Choosing N-representability conditions beyond P, Q and G: 8 electrons in 8 orbitals of ZnNH₂⁻

ZnNH₂⁻. It lies in the yz plane. Bond lengths in Å: Zn–N 1.87; N–H3 1.02. We keep 8 electrons in 8 localized RHF/def2-SVP orbitals, and freeze the other 32. Filled in the mean field: 1 = σ(N–H3), 2 = σ(Zn–N), 3 = px(N), 4 = s(Zn). Empty: 5 = py(Zn), 6 = px(Zn), 7 = σ*(Zn–N), 8 = σ*(N–H3).

H = Σ h_pq E_pq + ½ Σ (pq|rs)(E_pq E_rs − δ_qr E_ps), where E_pq = a_p†a_q + b_p†b_q, and a and b annihilate up and down electrons. Our bounds are for this finite model, defined by these rounded integrals, with h_pq = h_qp, (pq|rs) = (qp|rs) = (rs|pq) and all others zero. Repulsion integrals under 12 were replaced by their mean field. All energies are in millihartree.
h11 = −3517, h22 = −3537, h33 = −3178, h44 = −1495, h55 = −1576, h66 = −1664, h77 = −1898, h88 = −2585, h12 = −255, h14 = −6, h15 = 133, h18 = −539, h24 = −228, h27 = 497, h36 = 358, h47 = −219, h48 = 27, h57 = −28, h58 = 29, h78 = 11
(11|11) = 736, (11|22) = 468, (11|33) = 519, (11|44) = 172, (11|55) = 217, (11|66) = 236, (11|77) = 309, (11|88) = 672, (22|22) = 707, (22|33) = 561, (22|44) = 223, (22|55) = 285, (22|66) = 310, (22|77) = 431, (22|88) = 484, (33|33) = 601, (33|44) = 194, (33|55) = 241, (33|66) = 277, (33|77) = 356, (33|88) = 509, (44|44) = 277, (44|55) = 287, (44|66) = 286, (44|77) = 260, (44|88) = 171, (55|55) = 352, (55|66) = 309, (55|77) = 302, (55|88) = 216, (66|66) = 354, (66|77) = 311, (66|88) = 235, (77|77) = 355, (77|88) = 315, (88|88) = 675
(12|12) = 24, (13|13) = 41, (18|18) = 168, (23|23) = 74, (27|27) = 81, (28|28) = 35, (36|36) = 34, (37|37) = 14, (38|38) = 23, (45|45) = 59, (46|46) = 57, (47|47) = 34, (56|56) = 21, (57|57) = 26, (67|67) = 26
(11|12) = 38, (11|15) = −49, (11|18) = 41, (11|24) = 20, (11|27) = −94, (11|28) = 33, (11|36) = −82, (11|47) = 33, (11|48) = −14, (11|57) = 14, (22|12) = 19, (22|15) = −17, (22|18) = 130, (22|24) = 37, (22|27) = −133, (22|28) = −36, (22|36) = −69, (22|47) = 47, (22|58) = −12, (22|78) = 29, (33|12) = 24, (33|15) = −25, (33|18) = 127, (33|24) = 26, (33|27) = −111, (33|36) = −92, (33|47) = 39, (33|58) = −13, (33|78) = 20, (44|18) = 15, (44|27) = 22, (44|36) = 17, (44|47) = −20, (55|18) = 23, (55|27) = 21, (55|36) = 14, (66|18) = 36, (66|24) = 12, (66|36) = 13, (77|18) = 62, (77|24) = 20, (77|27) = −32, (77|28) = −17, (77|36) = −15, (77|47) = 17, (77|78) = 15, (88|12) = 23, (88|15) = −44, (88|18) = 31, (88|24) = 20, (88|27) = −105, (88|28) = 17, (88|36) = −82, (88|47) = 32, (88|48) = −14, (88|78) = 18
(12|18) = 16, (12|28) = 22, (13|23) = 28, (13|38) = 24, (15|27) = 12, (18|27) = −48, (18|28) = −14, (18|36) = −34, (18|58) = −18, (23|37) = −13, (23|38) = 15, (23|46) = 14, (23|67) = 24, (24|47) = 12, (27|36) = 40, (28|78) = −16, (45|57) = 18, (46|67) = 16

How cheaply can we bound the energy E of the lowest singlet to within 2? The variational 2-RDM (two-electron reduced density matrix) lower bound, or bootstrap, is a semidefinite program. Its unknowns are the one- and two-body moments (expectation values), and it minimizes ⟨H⟩ under conditions that the true state meets. The moments that it finds, the minimizer, need not be those of any state. They can be taken real, and averaged over spin rotations and the changes of orbitals' signs that leave H unchanged. We start with the sum rules ⟨N⟩ = 8, ⟨E_pq N⟩ = 8⟨E_pq⟩ and ⟨S²⟩ = 0, and with ⟨O†O⟩ ≥ 0 for every O that removes two electrons (the P condition), adds two (Q) or moves one (G). At each step we try further conditions, going on to larger ones, up to a limit, if none gains much. We shortlist them by their results, and from that list keep the cheapest that meets the target, or else the cheapest that gains at least two thirds as much as the best.

For orbital 1, say, α1 = a1†a1, β1 = b1†b1, α1′ = 1 − α1, n1 = E11, m1 = 2 − n1, S1 is its spin, and s1 and d1 project on single and double occupation. A configuration lists the number of electrons in each orbital. The upper bound comes from a truncated configuration-interaction (CI) trial state, here multireference CISD (up to two electrons moved from 22220000 or 22202000), at −12907.59. Its main configurations, with their weights rounded down, are 22220000 95.9%, 22202000 1.1%, 02220002 0.76%, 22200200 0.69%, 21120110 0.29%, 22120100 0.20%. We build several such states with the help of full CI, which is affordable here, and pick one with a small error. Full CI also guides the search, by showing how much is left to gain. Numbers are computed in floating point unless they are called proved. Proved bounds are rounded outwards. Unproved energies and gains can be off by 1 in their last digit, as we round them so that they add up. Working uses the printed numbers, an expectation value given without working uses the unrounded moments, and a 0 may be a small number rounded.

Step 1. P, Q and G give −12913.88, which leaves a gap of 6.29. We show a few of the moments, rounded, in units of 10⁻⁴. We mostly pick ones that differ a lot from the trial state's, or that a test below depends on.
moment | meaning | trial state | minimizer
d5 | py(Zn) doubly occupied | 123 | 150
m1m4 | holes in σ(N–H3) times holes in s(Zn) | 5 | 319
m1n8 | holes in σ(N–H3) times electrons in σ*(N–H3) | 349 | 402
m4n8 | holes in s(Zn) times electrons in σ*(N–H3) | 6 | 407
n6n8 | electrons in px(Zn) times electrons in σ*(N–H3) | 14 | 163
S3·S5 | spin correlation of px(N) and py(Zn) | 0 | −11
E72E63 | electrons from σ(Zn–N) to σ*(Zn–N) and from px(N) to px(Zn) | −1069 | −1408
Against the trial state, the minimizer changes the terms of H that move no electrons by +11.2. Among the others, it saves most on moving two electrons from σ(Zn–N) and px(N) to px(Zn) and σ*(Zn–N) (−2.7), then a pair from σ(N–H3) to σ*(N–H3) (−1.7), then a pair from σ(Zn–N) to σ*(Zn–N) (−1.3).
With K = n5 + n6 + n7 + n8 electrons excited, ⟨K(K − 1)⟩/⟨K⟩ would be 1 for double excitations alone. It is 0.99 in the trial state and 2.56 in the minimizer, whose excitations come in larger bunches.

Erdahl's T1 condition is ⟨O†O + OO†⟩ ≥ 0 for any sum O of products of three annihilators. The three-body terms cancel. T2 is like T1, but for products of a creator followed by two annihilators. The negative eigenvalues of the whole T1 matrix, over spin orbitals, add up to −2074 in those units, with most weight on products of the orbitals 448 (8%), 456 (5%), 138 (5%) and 447 (4%). Those of T2 add up to −11261, led by 5†48 (4%), 4†15 (3%), 4†36 (2%) and 8†18 (1%).

To find the numbered tests, we scan thousands of simple inequalities at the minimizer, and pick a few that it breaks, favouring short ones with a large estimated gain.

(1) The spin of py(Zn) can't pair fully with σ(N–H3), σ(Zn–N) and px(N) at once. They have spin j ≤ 3/2, and its product with a spin ½ is at least −(j + 1)/2. So S5·(S1 + S2 + S3) ≥ −(5/4) s5.
⟨(5/4) s5 + S1·S5 + S2·S5 + S3·S5⟩ = (5/4)(13) + (−9) + (−10) + (−11) = −13.75, which is impossible. The trial state gives 1.2.

(2) X = α1′ + β6 − α8 takes integer values, so X(X − 1) ≥ 0.
⟨½X(X − 1)⟩ = ⟨α8 + α1′β6 − α1′α8 − β6α8⟩ = 123 + 16 − 107 − 42 = −10, which is impossible. The trial state gives 7.9.

T2′ extends T2 by letting each of its two squares add its own single annihilators, on any of the same orbitals, to O. Braces limit O to some orbitals. Three sets in braces give the orbitals for each of O's three factors. Doublet or quartet limits O to that spin. We can ask that a few orbitals have a positive reduced density matrix, with only the electron numbers and spins that the other orbitals can complete. Its higher moments are new unknowns, shared with any other condition on those orbitals.
A condition's cost is its number of Lagrange multipliers: one for an equation or inequality, and r(r + 1)/2 for each spin block with r rows, which makes 6304 for P, Q and G. Its least eigenvalue is that of its matrix at the current minimizer, in the moments' units, with a row for each distinct product of operators. Its gain is the rise in the bound when we add it and solve again. A density matrix has a row for each allowed state. Higher moments are chosen to make the least eigenvalue as large as possible, even where kept conditions share them.
To search for good orbitals for a type of condition, we estimate the gains of many choices, solve with up to three of the most promising, and list the best. Other candidates may just take the orbitals of a numbered test. In all we solve with 16 conditions, and list 10.
condition | cost | least eigenvalue | gain
(1) alone | 1 | – | 0.03
density matrix of {2,4,7} | 105 | −1.4 | 0.29
density matrix of {1,6,8} | 105 | −0.86 | 0.13
(2) for every choice of orbitals | 168 | – | 0.10
quartet T2 on {1,2,7,8} | 300 | −21 | 0.52
T1 on {1,3}{7,8}{1,2,3,5,8} | 543 | −15 | 0.45
T2′ on {2,4,7} | 606 | −16 | 0.16
T1 on {1,2,3,7,8} | 875 | −17 | 0.72
T2′ on {2,6,7}†{1,2,8}{1,2,5,8} | 1824 | −19 | 0.43
density matrices of {2,3,4,7} and {2,4,6,7} | 1890 | −0.60 | 0.89
We keep T1 on {1,2,3,7,8}, and the gap falls to 5.57.

Step 2.
moment | meaning | trial state | minimizer
d5 | py(Zn) doubly occupied | 123 | 149
d6 | px(Zn) doubly occupied | 79 | 105
m3n6 | holes in px(N) times electrons in px(Zn) | 100 | 240
m4n8 | holes in s(Zn) times electrons in σ*(N–H3) | 6 | 396
E72E63 | electrons from σ(Zn–N) to σ*(Zn–N) and from px(N) to px(Zn) | −1069 | −1363
⟨K(K − 1)⟩/⟨K⟩ is 2.53, against 0.99 in the trial state.

The negative eigenvalues of T1 add up to −1688, led by 448 (9%), 447 (5%), 456 (4%) and 138 (4%). Those of T2 add up to −10172, led by 5†48 (3%), 4†15 (3%), 4†36 (2%) and 6†48 (1%).

(3) The spin of px(N) can couple to px(Zn) only while that holds one electron, and S3·S6 is −¾ in a singlet and ¼ in a triplet. So S3·S6 ≥ −¾ s6.
⟨¾ s6 + S3·S6⟩ = ¾(71) + (−63) = −9.75, which is impossible. The trial state gives 0.

(4) This tests the amplitude for moving a pair from s(Zn) to px(Zn) with the T1 operators u = a3a6b6 and v = a3a4b4, writing (u,v) for ⟨u†v + vu†⟩.
(u,u) = ⟨α3α6β6 + α3′α6′β6′⟩ = ⟨α3′ − α3′α6 − α3′β6 + α6β6⟩ = 81 − 81 − 39 + 105 = 66
(v,v) = ⟨α3α4β4 + α3′α4′β4′⟩ = ⟨1 − α3′ − α4′ − β4′ + α3′α4′ + α3′β4′ + α4′β4′⟩ = 10000 − 81 − 240 − 240 + 44 + 48 + 233 = 9764
(u,v) = ⟨a6†b6†b4a4⟩ = −913
For O = 11u + v, (O,O) = 121(66) + 9764 + 22(−913) = −2336, which is impossible. The trial state gives 676.

(5) The spin of py(Zn) can't pair fully with σ(Zn–N) and px(N) at once. They have spin j ≤ 1. So S5·(S2 + S3) ≥ −s5.
⟨s5 + S2·S5 + S3·S5⟩ = 11 + (−10) + (−11) = −10, which is impossible. The trial state gives 2.

We solve with 12 conditions, and list 9.
condition | cost | least eigenvalue | gain
(3) alone | 1 | – | 0.07
T1 on {3}{4,6}{4,6} | 11 | −19 | 0.12
(3) for every choice of orbitals | 56 | – | 0.07
density matrix of {2,3,5} | 105 | −0.33 | 0.02
density matrix of {3,4,6} | 105 | −2.5 | 0.28
(5) for every choice of orbitals | 168 | – | 0.02
doublet T2 on {5,7,8}†{5,8}{4,7,8} | 561 | −33 | 0.11
quartet T2 on {2,3,4,6,7} | 1275 | −31 | 0.95
density matrices of {2,3,4,7} and {2,4,6,7} | 1890 | −0.69 | 0.83
We keep quartet T2 on {2,3,4,6,7}, and the gap falls to 4.62.

Step 3.
moment | meaning | trial state | minimizer
m1m4 | holes in σ(N–H3) times holes in s(Zn) | 5 | 313
m1n5 | holes in σ(N–H3) times electrons in py(Zn) | 7 | 278
m1n8 | holes in σ(N–H3) times electrons in σ*(N–H3) | 349 | 386
m4n8 | holes in s(Zn) times electrons in σ*(N–H3) | 6 | 323
E72E63 | electrons from σ(Zn–N) to σ*(Zn–N) and from px(N) to px(Zn) | −1069 | −1304
⟨K(K − 1)⟩/⟨K⟩ is 2.27, against 0.99 in the trial state.

The negative eigenvalues of T1 add up to −1234, led by 158 (8%), 448 (7%), 155 (6%) and 447 (4%). Those of T2 add up to −7011, led by 4†15 (5%), 5†48 (2%), 5†27 (2%) and 5†45 (2%).

(6) X = α5 + α8 − α1′ takes integer values, so X(X − 1) ≥ 0.
⟨½X(X − 1)⟩ = ⟨α1′ − α1′α5 − α1′α8 + α5α8⟩ = 106 − 71 − 104 + 56 = −13, which is impossible. The trial state gives 0.7.

Three-positivity is ⟨O†O⟩ ≥ 0 for every O with terms of degree one and three, with the three-body moments as new unknowns.
We solve with 19 conditions, and list 12.
condition | cost | least eigenvalue | gain
density matrix of {1,5,8} | 105 | −2.9 | 0.34
doublet T2 on {1,4,5,7}†{4,5}{1,4,5} | 528 | −56 | 0.10
three-positivity on {1,4,5} | 1094 | −77 | 0.24
quartet T2 on {1,2,5,7,8} | 1275 | −31 | 0.50
density matrices of {2,3,4,7} and {2,4,6,7} | 1890 | −0.20 | 0.43
T1 on {1,2,4,5,7,8} | 2695 | −46 | 0.71
T1 on {1,5,7,8}{2,3,7,8}{1,2,3,4,8} | 4566 | −24 | 0.71
T2 on {5,7,8}†{1,2,4,5}{1,4,5,7,8} | 5274 | −37 | 0.40
T1 on {1,2,4,5,6,7,8} | 6958 | −47 | 1.00
T1 on {5,7,8}{1,2,3,4,5,6,8}{1,2,3,4,6,7,8} | 9337 | −44 | 1.09
T2′ on {1,4,5,7}†{1,2,4,5,8}{1,4,5,7,8} | 12856 | −141 | 0.86
doublet T2 on {1,2,3,4,5,7}†{1,4,5}{1,3,4,5,7,8} | 13203 | −95 | 0.45
We keep T1 on {1,2,4,5,6,7,8}, and the gap falls to 3.62.

Step 4.
moment | meaning | trial state | minimizer
m1m4 | holes in σ(N–H3) times holes in s(Zn) | 5 | 175
m4n8 | holes in s(Zn) times electrons in σ*(N–H3) | 6 | 216
n5n6 | electrons in py(Zn) times electrons in px(Zn) | 2 | 42
E65² | a pair from py(Zn) to px(Zn) | 184 | 200
E72E63 | electrons from σ(Zn–N) to σ*(Zn–N) and from px(N) to px(Zn) | −1069 | −1308
Against the trial state, the minimizer changes the terms of H that move no electrons by +8.0. Among the others, it saves most on moving two electrons from σ(Zn–N) and px(N) to px(Zn) and σ*(Zn–N) (−1.9), then a pair from σ(N–H3) to σ*(N–H3) (−1.2), then an electron from px(N) to px(Zn) (−0.8).
⟨K(K − 1)⟩/⟨K⟩ is 1.88, against 0.99 in the trial state.

The negative eigenvalues of T1 add up to −309, led by 138 (11%), 388 (7%), 378 (7%) and 446 (6%). Those of T2 add up to −2410, led by 1†38 (3%), 6†18 (3%), 8†18 (2%) and 5†45 (2%).

(7) This tests the amplitude for moving a pair from py(Zn) to px(Zn) with the T2 operators u = b5†a3a6, v = b6†a3a5 and w = b3†a5a6.
(u,u) = ⟨α3β5′α6 + α3′β5α6′⟩ = ⟨α6 + α3′β5 − α3′α6 − β5α6⟩ = 140 + 8 − 65 − 10 = 73
(v,v) = ⟨α3α5β6′ + α3′α5′β6⟩ = ⟨α5 − α3′α5 + α3′β6 − α5β6⟩ = 133 − 10 + 22 − 10 = 135
(w,w) = ⟨β3′α5α6 + β3α5′α6′⟩ = ⟨1 − β3′ − α5 − α6 + β3′α5 + β3′α6 + α5α6⟩ = 10000 − 70 − 133 − 140 + 8 + 22 + 11 = 9698
(u,v) = ⟨−a6†b6†b5a5⟩ = −100
(u,w) = ⟨−a5†b5†b3a3⟩ = −39
(v,w) = ⟨a6†b6†b3a3⟩ = −393
For O = 20u + 16v + w, (O,O) = 400(73) + 256(135) + 9698 + 640(−100) + 40(−39) + 32(−393) = −4678, which is impossible. The trial state gives 3424.

We solve with 12 conditions, and list 9.
condition | cost | least eigenvalue | gain
T2 on {3,5,6}†{3,5}{5,6} | 276 | −8.3 | 0.05
density matrix of {4,5,6,7} | 945 | −0.40 | 0.39
density matrices of {2,3,5,6} and {4,5,6,7} | 1890 | −0.40 | 0.42
T2′ on {4,5,6,7} | 2928 | −12 | 0.22
three-positivity on {4,5,6,7} | 5732 | −9.3 | 0.33
T1 on {5,7,8}{1,2,3,4,5,6,8}{1,2,3,4,6,7,8} | 9337 | −9.1 | 0.23
all of T1 | 15792 | −22 | 0.66
T2′ on {1,3,4,5,6,8}†{1,3,4,6,8}{1,4,5,6,8} | 27531 | −43 | 0.28
T2′ on {1,2,3,4,7,8} | 30201 | −43 | 0.53
We keep all of T1, and the gap falls to 2.96.

Step 5.
moment | meaning | trial state | minimizer
m1m4 | holes in σ(N–H3) times holes in s(Zn) | 5 | 146
m4n8 | holes in s(Zn) times electrons in σ*(N–H3) | 6 | 186
n5n8 | electrons in py(Zn) times electrons in σ*(N–H3) | 5 | 123
E81² | a pair from σ(N–H3) to σ*(N–H3) | −1730 | −1803
E72E63 | electrons from σ(Zn–N) to σ*(Zn–N) and from px(N) to px(Zn) | −1069 | −1221
⟨K(K − 1)⟩/⟨K⟩ is 1.58, against 0.99 in the trial state.

The negative eigenvalues of T2 add up to −916, led by 5†45 (4%), 8†18 (4%), 4†44 (3%) and 1†18 (2%).

We solve with 6 conditions, and list 5.
condition | cost | least eigenvalue | gain
density matrix of {2,4,5,7} | 945 | −0.23 | 0.20
density matrices of {2,4,5,7} and {4,5,6,7} | 1890 | −0.23 | 0.34
doublet T2 on {2,4,5,7,8}†{1,2,4,5}{4,5,7,8} | 9870 | −21 | 0.11
T2′ on {1,2,3,4,7,8} | 30201 | −16 | 0.30
T2 on {2,3,4,5,6,7,8}†{2,3,4,5,6,7}{2,3,4,6,7,8} | 65163 | −16 | 0.37
We keep the density matrices of {2,4,5,7} and {4,5,6,7}, and the gap falls to 2.62.

Step 6.
moment | meaning | trial state | minimizer
m1m4 | holes in σ(N–H3) times holes in s(Zn) | 5 | 147
m4n8 | holes in s(Zn) times electrons in σ*(N–H3) | 6 | 184
n5n8 | electrons in py(Zn) times electrons in σ*(N–H3) | 5 | 113
E81² | a pair from σ(N–H3) to σ*(N–H3) | −1730 | −1803
E72E63 | electrons from σ(Zn–N) to σ*(Zn–N) and from px(N) to px(Zn) | −1069 | −1216
⟨K(K − 1)⟩/⟨K⟩ is 1.48, against 0.99 in the trial state.

The whole T1 matrix has hardly any negative part. The negative eigenvalues of T2 add up to −709, led by 8†18 (5%), 5†45 (3%), 4†44 (3%) and 5†15 (3%).

condition | cost | least eigenvalue | gain
quartet T1 | 1596 | 0 | 0.00
three-positivity on {1,2,5,7,8} | 21330 | −14 | 0.43
T2 on {2,3,4,5,6,7,8}†{2,3,4,5,6,7}{2,3,4,6,7,8} | 65163 | −11 | 0.14
We keep three-positivity on {1,2,5,7,8}, and the gap falls to 2.19.

Step 7.
moment | meaning | trial state | minimizer
m1m4 | holes in σ(N–H3) times holes in s(Zn) | 5 | 64
m4n8 | holes in s(Zn) times electrons in σ*(N–H3) | 6 | 91
n6n8 | electrons in px(Zn) times electrons in σ*(N–H3) | 14 | 101
E81² | a pair from σ(N–H3) to σ*(N–H3) | −1730 | −1790
E72E63 | electrons from σ(Zn–N) to σ*(Zn–N) and from px(N) to px(Zn) | −1069 | −1198
Against the trial state, the minimizer changes the terms of H that move no electrons by +5.74. Among the others, it saves most on moving two electrons from σ(Zn–N) and px(N) to px(Zn) and σ*(Zn–N) (−1.03), then a pair from σ(N–H3) to σ*(N–H3) (−1.01), then an electron from px(N) to px(Zn) (−0.77).
⟨K(K − 1)⟩/⟨K⟩ is 1.25, against 0.99 in the trial state.

We solve with 3 conditions, and list 2.
condition | cost | least eigenvalue | gain
density matrix of {1,2,4,7} | 945 | −0.06 | 0.08
three-positivity on {2,3,4,6,7} | 21330 | −2.4 | 0.21
We keep three-positivity on {2,3,4,6,7}, and the gap falls to 1.98.

These seven additions cost 69450, and meet the target. Leaving out each addition in turn would lose 0.00, 0.00, 0.00, 0.21, 0.33, 0.38 and 0.21. So T1 on {1,2,4,5,6,7,8}, the costliest that the target can spare, could now be dropped, which would save 6958 and leave a gap of 1.98. For comparison, P, Q and G would leave 3.23 with all of T1 at a cost of 15792, or 1.37 with all of T2′ at a cost of 164856.

For the conditions that we kept, the Lagrange multipliers write H as a constant plus terms with nonnegative expectation values (a sum-of-squares certificate, too long to print). Rounding them and the trial state, checking in exact arithmetic and rounding the result outwards proves −12909.58 ≤ E ≤ −12907.59.
Evaluating the certificate in the trial state shows where the remaining gap is, rounded so as to add up: 0.06 in P, 0.12 in Q, 1.12 in G, 0.19 in all of T1, 0.09 in the density matrices of {2,4,5,7} and {4,5,6,7}, 0.16 in three-positivity on {1,2,5,7,8} and 0.24 in three-positivity on {2,3,4,6,7}. The other conditions have under 0.01 each. Full CI gives −12908.80, so 1.21 of the gap is the trial state's own error.